Rydberg blockade on a king's graph with vacancies (22 atoms), at detuning Δ = 2

22 atoms sit on a square grid of spacing 1 (dots are empty):
  1  .  2  3  4  5
  6  .  .  7  8  .
  .  9 10 11 12 13
 14 15  .  .  . 16
 17 18 19 20 21 22
A radius of 1.6 blockades 40 pairs. No such pair may be doubly excited. In units of half the Rabi frequency, H = −Σ σˣᵢ − Δk on the allowed configurations, where k counts excited atoms and Δ = 2. Bound the lowest energy E₀.

Bounds, including those on Hψ/ψ, ⟨k⟩ and the cliques' levels, are rounded outwards (lower ones down, upper ones up). Widths come from the printed bounds.

Keeping the blockade only inside the cliques {1,6}, {2,3}, {4,5}, {7,8,11,12}, {9,10}, {13}, {14,15,17,18}, {16,21,22}, {19,20} enlarges the space, which can only lower the energy. Each clique is then a superatom whose drive grows as √size, with lowest level −(2 + √(4 + 4×4))/2 > −3.237, −(2 + √(4 + 4×3))/2 = −3, −(2 + √(4 + 4×2))/2 > −2.733 and −(2 + √(4 + 4×1))/2 > −2.415, so E₀ ≥ −2×3.237 − 3 − 5×2.733 − 2.415 = −25.554.

Off-diagonal elements are ≤ 0, so E₀ ≥ min Hψ/ψ for any ψ > 0 (Barta). The N(k) configurations with k excitations leave at most F(k) atoms free to be excited. Take ψ = 1.15ᵏ. Then Hψ/ψ (last column) is lowest for an excited set that leaves the most free:
k | N | such a set | its free atoms | F | −k/1.15 − 2k − 1.15F ≥
0 | 1 | {} | {1…22} | 22 | −25.3
1 | 22 | {1} | {2,3,4,5,7…22} | 20 | −25.87
2 | 191 | {1,2} | {4,5,8…22} | 17 | −25.29
3 | 851 | {1,20,22} | {2,3,4,5,7…15,17,18} | 15 | −25.86
4 | 2132 | {1,2,20,22} | {4,5,8…15,17,18} | 12 | −25.28
5 | 3101 | {1,5,13,20,22} | {2,3,7,9,10,11,14,15,17,18} | 10 | −25.85
6 | 2595 | {1,2,4,11,13,22} | {9,14,15,17,18,19,20} | 7 | −25.27
7 | 1172 | {1,2,4,11,13,20,22} | {9,14,15,17,18} | 5 | −25.84
8 | 239 | {1,2,4,9,11,13,17,19} | {21,22} | 2 | −25.26
9 | 12 | {1,2,4,9,11,13,17,19,21} | {} | 0 | −25.83
So this ψ gives E₀ ≥ −25.87. From above, ψ = 1.7ᵏ weights the rows by N×2.89ᵏ, mostly k = 4 (2.6%), k = 5 (11.1%), k = 6 (26.9%), k = 7 (35.2%), k = 8 (20.7%) and k = 9 (3.0%). The unrounded weights give ⟨k⟩ ≥ 6.679, so E₀ ≤ −(2 + 2/1.7)⟨k⟩ ≤ −21.21.

Now let ψ be any function of k. Barta gives E₀ ≥ −25.55 if every ratio r(k) = ψ(k+1)/ψ(k) has F(k)r(k) ≤ 25.55 − 2k − k/r(k−1). Rounding each down:
  r(0) = 25.55/22 → 1.161
  r(1) = (25.55 − 2 − 1/1.161)/20 → 1.134
  r(2) = (25.55 − 4 − 2/1.134)/17 → 1.163
  r(3) = (25.55 − 6 − 3/1.163)/15 → 1.131
  r(4) = (25.55 − 8 − 4/1.131)/12 → 1.167
  r(5) = (25.55 − 10 − 5/1.167)/10 → 1.126
  r(6) = (25.55 − 12 − 6/1.126)/7 → 1.174
  r(7) = (25.55 − 14 − 7/1.174)/5 → 1.117
  r(8) = (25.55 − 16 − 8/1.117)/2 → 1.193
and finally 25.55 − 18 − 9/1.193 ≈ 0.0060 ≥ 0. This is a tridiagonal eigenproblem with squared off-diagonals (k+1)F(k) = 22, 40, 51, 60, 60, 60, 49, 40, 18. Rayleigh's upper bound replaces F(k) by its mean (k+1)N(k+1)/N(k), giving 22, 2²×191/22 ≈ 34.7, 3²×851/191 ≈ 40.1, 4²×2132/851 ≈ 40.1, 5²×3101/2132 ≈ 36.4, 6²×2595/3101 ≈ 30.1, 7²×1172/2595 ≈ 22.1, 8²×239/1172 ≈ 13.1, 9²×12/239 ≈ 4.07.

Barta's and Rayleigh's bounds, each optimized separately, with parameters counted after symmetry and widths relative to the 4.8242 that driving provably gains below −18:
  ψ(k), from the two tridiagonal eigenvalues (9 parameters): [−25.5466, −21.3030], 88%
  a factor per excited atom (22 parameters, 0.3 s): [−24.2385, −22.7532], 31%
  × a function of k (30 parameters, 0.5 s): [−23.9012, −22.7553], 24%
  × a factor per free atom (47 parameters, 4 s): [−23.0403, −22.8159], 4.7%
  × pair factors at distance 2 in the blockade graph (85 parameters, 14 s): [−22.9866, −22.8164], 3.5%
  eigenvector (all 10,316 configurations): [−22.8243, −22.8242]

Eigenvectors also give E₀ ≥ −21.0294 at Δ = 1.75 and −24.686 at 2.25. By concavity in Δ, the ground state's ⟨k⟩ lies between 4(22.8242 − 21.0294) = 7.1792 and 4(24.686 − 22.8242) = 7.4472.